Interstitial ordering on the simple cubic lattice, with a hard core, V₂ and V₃

The infinite simple cubic lattice consists of the integer points (x, y, z), with metric R² = x² + y² + z². Each site has an occupation n = 0 or 1, and H = Σ V nᵢnⱼ, counting each pair once, with couplings labelled by symmetry class. No two particles may form a pair of class 1. The particles model guest atoms in the tetrahedral holes of an fcc metal, ignoring any lower symmetry of the host.

class | R² | example | pairs per site
1 | 1 | (0,0,0) to (1,0,0) | 3
2 | 2 | (0,0,0) to (1,1,0) | 6
3 | 3 | (0,0,0) to (1,1,1) | 4

Bound the least energy per site E₀ at each filling θ from 0 to close packing, for (V₂, V₃) = (10, 7) and (3, 1).

With spatial averages θ = ⟨n⟩ and P = ⟨nᵢnⱼ⟩, the energy per site is E = 6V₂P₂ + 4V₃P₃. An inequality that holds in every state of a small cluster can be averaged over all the cluster's symmetry images. That makes it a linear constraint on these moments in any configuration, periodic or not. Below, a, b, c, … are the values on a cluster's sites, in order, and brackets give the classes of their pairs. Coexisting domains of two structures attain the chord between their points (θ, E). Kanamori's method proves a chord to be E₀ by writing E minus the chord as a sum of nonnegative terms.

For (10, 7), E = 60P₂ + 28P₃. A search of periodic cells suggests these structures, with moments (θ, P₂, P₃):
I: the empty lattice; (0, 0, 0); E = 0
II: particles only at (0,0,0), with periods (2,0,0), (0,2,0), (0,0,2) (8-site cell); (1/8, 0, 0); E = 0
III: particles only where 2x + 2y + z ≡ 0 mod 4 (4-site cell); (1/4, 1/12, 0); E = 5
IV: particles only at (0,0,0), (1,1,0), (1,0,1), with periods (2,0,0), (0,2,0), (0,0,2) (8-site cell); (3/8, 1/4, 0); E = 15
V: particles only where x + y + z ≡ 0 mod 2 (2-site cell); (1/2, 1/2, 0); E = 30

Chord I–II is exact, as E = 60P₂ + 28P₃ ≥ 0.
On the cube a (0,0,0), b (1,0,0), c (0,1,0), d (1,1,0), e (0,0,1), f (1,0,1), g (0,1,1), k (1,1,1) [ab, ac, ae, bd, bf, cd, cg, dk, ef, eg, fk, gk excluded; ad, af, ag, bc, be, bk, ce, ck, df, dg, ek, fg in class 2; ak, bg, cf, de in 3], the integer N = a+b+c+d+e+f+g+k has ⟨N⟩ = 8θ and ⟨N²⟩ = 8θ + 24P₂ + 8P₃, so (N−1)(N−2) ≥ 0 gives L₁ = 1 − 8θ + 12P₂ + 4P₃ ≥ 0.
Chord II–III is exact, as E − (40θ − 5) = 5L₁ + 8P₃ ≥ 0.
On the sites of L₁, N = a+b+c+d+e+f+g+k has ⟨N⟩ = 8θ and ⟨N²⟩ = 8θ + 24P₂ + 8P₃, so (N−2)(N−3) ≥ 0 gives L₂ = 3 − 16θ + 12P₂ + 4P₃ ≥ 0.
Chord III–IV is exact, as E − (80θ − 15) = 5L₂ + 8P₃ ≥ 0.
On the square a (0,0,0), b (1,0,0), c (0,1,0), d (1,1,0) [ab, ac, bd, cd excluded; ad, bc in 2], N = a+b+c+d has ⟨N⟩ = 4θ and ⟨N²⟩ = 4θ + 4P₂, so (N−1)(N−2) ≥ 0 gives L₃ = 1 − 4θ + 2P₂ ≥ 0.
Chord IV–V is exact, as E − (120θ − 30) = 30L₃ + 28P₃ ≥ 0.
On (0,0,0), (1,1,0) [in class 2], L₄ = ⟨a(1−b)⟩ = θ − P₂ ≥ 0.
Also 1/2 − θ = (1/2)L₃ + L₄, so V is close-packed.

So at chemical potential μ the ground state has θ = 1/8 for 0 < μ < 40, θ = 1/4 for 40 < μ < 80 and θ = 3/8 for 80 < μ < 120. A linear program at fixed θ also bounds E₀, starting from the range that the one-site moment leaves each term alone (Fréchet's inequalities). The table gives its bound at the θ of II, III, IV and V as larger clusters are admitted, and the worst gap there, relative to |E| = 30 of V.

θ | 1/8 | 1/4 | 3/8 | 1/2 | gap
each term alone (Fréchet) | 0 | 0 | 0 | 0 | 100%
plus L on ≤ 4 sites | 0 | 0 | 15 | 30 | 17%
plus L on ≤ 8 sites | 0 | 5 | 15 | 30 | 0

For (3, 1), E = 18P₂ + 4P₃. The candidates are:
I: θ = 0, E = 0
II: θ = 1/8, E = 0
VI: particles only at (0,0,0), with periods (1,1,1), (1,−1,1), (−1,1,1) (4-site cell); (1/4, 0, 1/4); E = 1
IV: θ = 3/8, E = 9/2
V: θ = 1/2, E = 9

Chord I–II is exact, as E = 18P₂ + 4P₃ ≥ 0.
Chord II–VI is exact, as E − (8θ − 1) = L₁ + 6P₂ ≥ 0.
Chord VI–IV is exact, as E − (28θ − 6) = L₂ + 3L₃ ≥ 0.
Chord IV–V is exact, as E − (36θ − 9) = 9L₃ + 4P₃ ≥ 0.
So θ = 1/8 for 0 < μ < 8, θ = 1/4 for 8 < μ < 28 and θ = 3/8 for 28 < μ < 36. At θ = 1/2 the linear program's bound, with Fréchet's inequalities always kept, drops from 9 to 13/2 without L₃. No other single L matters there.

The searches whose results were kept took 0.04 s, with candidate clusters and inequalities already listed.